Casimir bounds for Mn₅Fe₃ as a singly bridged double cubane

Sites 1, 2, 6, 7, 8 are Mn²⁺ (s = 5/2); sites 3, 4, 5 are Fe³⁺ (s = 5/2). H = Σ J Sᵢ·Sⱼ over 13 bonds (model values, cm⁻¹):
J = 10 on 1–3, 1–4, 2–3, 2–4, 3–4, 4–5, 5–6, 5–7, 5–8
J = 4 on 1–2, 6–7, 6–8, 7–8
Bound E₀, the lowest of its 1,679,616 energies, by splitting H into solvable pieces.

Bounds are rounded outwards (lower ones down, upper ones up). Gaps, the slack and its shares come from the printed numbers.

If H is a sum of pieces, E₀ is at least the sum of their lowest eigenvalues. S(A) sums the spins on the sites A, so S(A)² = Σ s(s+1) + 2Σ Sᵢ·Sⱼ. Two such spins of sizes a and b, coupled to c (written a ⊗ b → c), have S(A)·S(B) = [c(c+1) − a(a+1) − b(b+1)]/2. Images are under the 12 symmetries generated by (7 8), (6 7) and (1 2).

Minimizing each bond, E₀ ≥ −4×4×(5/2)×(5/2 + 1) − 9×10×(5/2)×(5/2 + 1) = −927.5. That would need S₄·S(1,2,3,5) = −4×8.75 = −35, below its minimum −27.5.

A star is a site with some of its neighbours. A linear program shares the couplings among stars:
  2 S₄·S(1,2,3,5) ≥ −2×(5/2)×(10 + 1) = −55
  8 S₅·S(4,6,7,8) ≥ −8×(5/2)×(10 + 1) = −220
  2 S₁·S(2,3,4) ≥ −2×(5/2)×(15/2 + 1) = −42.5; likewise S₂·S(1,3,4)
  8 S₃·S(1,2,4) ≥ −8×(5/2)×(15/2 + 1) = −170
  2 S₆·S(5,7,8) ≥ −2×(5/2)×(15/2 + 1) = −42.5; likewise S₇·S(5,6,8) and S₈·S(5,6,7)
  6 S₄·S(1,2) ≥ −6×(5/2)×(5 + 1) = −90
Pairs in several pieces get their full J: 2×2 = 4 on 1–2, 6–7; 8 + 2 = 10 on 1–3, 3–4, 4–5, 5–6; 6 + 2×2 = 10 on 1–4 (and pairs equivalent by symmetry). So E₀ ≥ −55 − 220 − 2×42.5 − 170 − 3×42.5 − 90 = −747.5. No weights do better: ⟨Sᵢ·Sⱼ⟩ = −6.25 on 1–2, 3–4, 4–5; −7.5 on 1–3, 1–4, 2–3, 2–4; −85/12 on 5–6, 5–7, 5–8, 6–7, 6–8, 7–8 obeys all such inequalities at this energy. But it makes S(1,2,3,4)² = 35 + 2×(−2×6.25 − 4×7.5) = −50, below its minimum 0.

Adding triangles and tetrahedra:
  4 S₅·S(4,6,7,8) ≥ −4×(5/2)×(10 + 1) = −110
  5 S(1,2,3,4)² ≥ 0
  2 S(5,6,7,8)² ≥ 0
  2 S₅·S(4,6) ≥ −2×(5/2)×(5 + 1) = −30; likewise S₅·S(4,7) and S₅·S(4,8)
  −6 S₁·S₂ ≥ −6×(5/2)×(5/2) = −37.5
Pairs in several pieces get their full J: 10 − 6 = 4 on 1–2; 4 + 3×2 = 10 on 4–5; 2×4 + 2 = 10 on 5–6 (and pairs equivalent by symmetry). Subtract the squares' s(s+1) terms, 28×8.75 = 245. So E₀ ≥ −110 − 3×30 − 37.5 − 245 = −482.5. Bicliques such as S(1,2)·S(3,4) gain nothing.

S(A)², S(B)² and S(A)·S(B) commute, so mixed pieces are solvable too, bonded or not:
  10 S₅·S(4,6,7,8) + 1.4 S(4,6,7,8)² is least at 5/2 ⊗ 8 → 11/2: 10×(−22.5) + 1.4×72 = −124.2
  5 S(1,2,3,4)² ≥ 0
  −2.8 S₄·S(6,7,8) + 0.6 S(6,7,8)² is least at 5/2 ⊗ 11/2 → 8: −2.8×13.75 + 0.6×35.75 = −17.05
  −6 S₁·S₂ ≥ −6×(5/2)×(5/2) = −37.5
Pairs in several pieces get their full J: 10 − 6 = 4 on 1–2; 2.8 − 2.8 = 0 on 4–6; 2.8 + 1.2 = 4 on 6–7. Subtract the squares' s(s+1) terms, 27.4×8.75 = 239.75. So E₀ ≥ −124.2 − 17.05 − 37.5 − 239.75 = −418.5.

Any state's mean energy bounds E₀ from above. A collinear state with 3, 4, 6, 7, 8 down frustrates 1–2, 3–4, 6–7, 6–8, 7–8 and gives −8×62.5 + 4×25 + 62.5 = −337.5. In a coupled state Sᵢ acts as gᵢS(A) (projection theorem), with g = 1 at first. Joining A to B adds the energy K times the product S(A)·S(B), where K = Σ J gᵢgⱼ over the bonds between them:
  Align S(1,2) to 5: g = 1/2, inner bonds 4×6.25 = 25.
  Align S(4,8) to 5: g = 1/2.
  S(1,2) with S₃, 5 ⊗ 5/2 → 5/2: product (8.75 − 30 − 8.75)/2 = −15, K = 2×10×(1/2) = 10, energy −150; g scales by (30 − 15)/8.75 = 12/7 and −5/7.
  S₆ with S₇, 5/2 ⊗ 5/2 → 3: product (12 − 8.75 − 8.75)/2 = −2.75, K = 4, energy −11; g scales by 1/2 and 1/2.
  S(4,8) with S(6,7), 5 ⊗ 3 → 8: product (72 − 30 − 12)/2 = 15, K = 2×4×(1/2)×(1/2) = 2, energy 30; g scales by (30 + 15)/72 = 5/8 and 3/8.
  S(4,6,7,8) with S₅, 8 ⊗ 5/2 → 11/2: product (35.75 − 72 − 8.75)/2 = −22.5, K = 2×10×(5/16) + 2×10×(3/16) = 10, energy −225; g scales by (72 − 22.5)/35.75 = 18/13 and −5/13.
  S(1,2,3) with S(4…8), 5/2 ⊗ 11/2 → 3: product (12 − 8.75 − 35.75)/2 = −16.25, K = 2×10×(45/104)×(6/7) + 10×(−5/7)×(45/104) = 225/52, energy −70.3125.
So E₀ ≤ 25 − 150 − 11 + 30 − 225 − 70.3125 = −401.3125, with S = 3.

method | certified E₀ | relative gap to −406.97
13 bonds | ≥ −927.50 | 128%
+ 46 stars | ≥ −747.50 | 84%
+ 10 triangles and tetrahedra | ≥ −482.50 | 19%
+ 6 bicliques | ≥ −482.50 | 19%
4 pieces as above | ≥ −418.50 | 2.8%
SDP, ⟨O†O⟩ ≥ 0 for O linear in the spins (12 moments, <0.1 s) | ≥ −476.88 | 17%
SDP, O quadratic (116 moments, <0.1 s) | ≥ −407.38 | 0.10%
collinear | ≤ −337.50 | 17%
coupled | ≤ −401.31 | 1.4%
matrix-product state (21 multiplets kept, S = 3, 1 s) | ≤ −406.97 | 0

Uncertified ⟨Sᵢ·Sⱼ⟩, averaged over images, in the matrix-product state (coupled state in brackets): 6.25 (6.25) on 1–2, −7.50 (−7.50) on 1–3, −6.78 (−6.03) on 1–4, 5.65 (5.02) on 3–4, −6.55 (−7.03) on 4–5, −5.22 (−5.16) on 5–6, 1.58 (1.58) on 6–7. The last split's slack, −406.97 + 418.5 = 11.53, divides among its pieces by how far their means in that state (from unrounded correlations) exceed their minima:
piece | mean | minimum | share with images
5 S(1,2,3,4)² | 8.46 | 0 | 73%
−2.8 S₄·S(6,7,8) + 0.6 S(6,7,8)² | −14.57 | −17.05 | 22%
10 S₅·S(4,6,7,8) + 1.4 S(4,6,7,8)² | −123.61 | −124.2 | 5%
−6 S₁·S₂ | −37.5 | −37.5 | 0%